Temple's inequality for a linear rotor in an axial field

(a) A linear rotor has H = L² + V with V = (1/4) cos θ + cos²θ, in units of its rotational constant. E₀ is its lowest energy. Enclose E₀ from the mean and variance of H in simple states, with a proved bound on the next level.
(b) As in (a), with V = (1/2) cos θ + cos²θ.

Bounds are rounded outwards (lower ones down, upper ones up), ρ is rounded down, and energy variances are rounded up. Gaps and percentages come from the rounded numbers as printed.

(a) The ground state has no node, so work among functions of θ alone. Here ∇²ψ = ψ″ + ψ′ cot θ, with weight sin θ. With c = cos θ ∈ [−1, 1], V = c² + c/4.

Let E₁ be the next level in this sector. Without V, level n is n(n + 1). Since
  V + 1/64 = c² + c/4 + 1/64 = (c + 1/8)² ≥ 0
min–max gives E₁ ≥ 2 − 1/64 = 127/64.

If E₁ ≥ ρ, then (H − E₀)(H − ρ) ≥ 0, so a state of mean energy η < ρ and variance σ² gives Temple's bounds η − σ²/(ρ − η) ≤ E₀ ≤ η. Take ρ = 31/16.

For ψ = 1, Hψ = c² + c/4. Averaging over the normalized measure, ⟨cⁿ⁺²⟩/⟨cⁿ⟩ = (n + 1)/(n + 3) and odd moments vanish, so ⟨c²⟩ = 1/3 and ⟨c⁴⟩ = 1/5. Then
  (ψ, Hψ) = ⟨c² + c/4⟩ = 1/3
  ‖Hψ‖² = ⟨c⁴ + c³/2 + c²/16⟩ = 1/5 + 1/48 = 53/240
so η = 1/3 and σ² = 53/240 − (1/3)² = 79/720. Thus E₀ ≥ 1/3 − (79/720)/(31/16 − 1/3) = 102/385 > 0.264.

So 0.264 ≤ E₀ ≤ 0.334, a gap of 21% of the zero-point energy (0.326). Numerically (uncertified) E₀ ≈ 0.3106. On the same scale the lower bound misses it by 14%, and the upper by 7.2%. Weinstein's η − σ, which is first order in σ, gives only E₀ ≥ 0.002 for this state.

(b) With c = cos θ ∈ [−1, 1], V = c² + c/2.

Without V, level n is n(n + 1). Since
  V + 1/16 = c² + c/2 + 1/16 = (c + 1/4)² ≥ 0
min–max gives E₁ ≥ 2 − 1/16 = 31/16.

Take ρ = 31/16.

For ψ = 1 − c/4, Hψ = 7c²/8 − c³/4. Averaging over the normalized measure, ⟨cⁿ⁺²⟩/⟨cⁿ⟩ = (n + 1)/(n + 3) and odd moments vanish, so ⟨c²⟩ = 1/3, ⟨c⁴⟩ = 1/5 and ⟨c⁶⟩ = 1/7. Then
  ‖ψ‖² = ⟨c²/16 − c/2 + 1⟩ = 1/48 + 1 = 49/48
  (ψ, Hψ) = ⟨c⁴/16 − 15c³/32 + 7c²/8⟩ = 1/80 + 7/24 = 73/240
  ‖Hψ‖² = ⟨c⁶/16 − 7c⁵/16 + 49c⁴/64⟩ = 1/112 + 49/320 = 363/2240
so η = (73/240)/(49/48) = 73/245 and σ² = (363/2240)/(49/48) − (73/245)² < 0.07. Thus E₀ ≥ 73/245 − 0.07/(31/16 − 73/245) > 0.25526.

For ψ = 1 − 3c/16 − c²/8, Hψ = −c⁴/8 − c³/4 + 5c²/32 + c/8 + 1/4. With ⟨c⁸⟩ = 1/9 as well,
  ‖ψ‖² = ⟨c⁴/64 + 3c³/64 − 55c²/256 − 3c/8 + 1⟩ = 1/320 − 55/768 + 1 = 3577/3840
  (ψ, Hψ) = ⟨c⁶/64 + 7c⁵/128 − 25c⁴/256 − 151c³/512 + 13c²/128 + 5c/64 + 1/4⟩ = 1/448 − 5/256 + 13/384 + 1/4 = 1433/5376
  ‖Hψ‖² = ⟨c⁸/64 + c⁷/16 + 3c⁶/128 − 7c⁵/64 − 103c⁴/1024 − 11c³/128 + 3c²/32 + c/16 + 1/16⟩ = 1/576 + 3/896 − 103/5120 + 1/32 + 1/16 = 25391/322560
so η = (1433/5376)/(3577/3840) = 7165/25039 and σ² = (25391/322560)/(3577/3840) − (7165/25039)² < 0.00263. Thus E₀ ≥ 7165/25039 − 0.00263/(31/16 − 7165/25039) > 0.28456.

So 0.28456 ≤ E₀ ≤ 0.28616, a gap of 0.46% of the zero-point energy (0.348). Numerically (uncertified) E₀ ≈ 0.285783. On the same scale the lower bounds 0.25526 and 0.28456 miss it by 8.8% and 0.35%, and the upper bounds 0.29796 and 0.28616 by 3.5% and 0.11%. Weinstein's η − σ, which is first order in σ, gives only E₀ ≥ 0.23487 for the last state.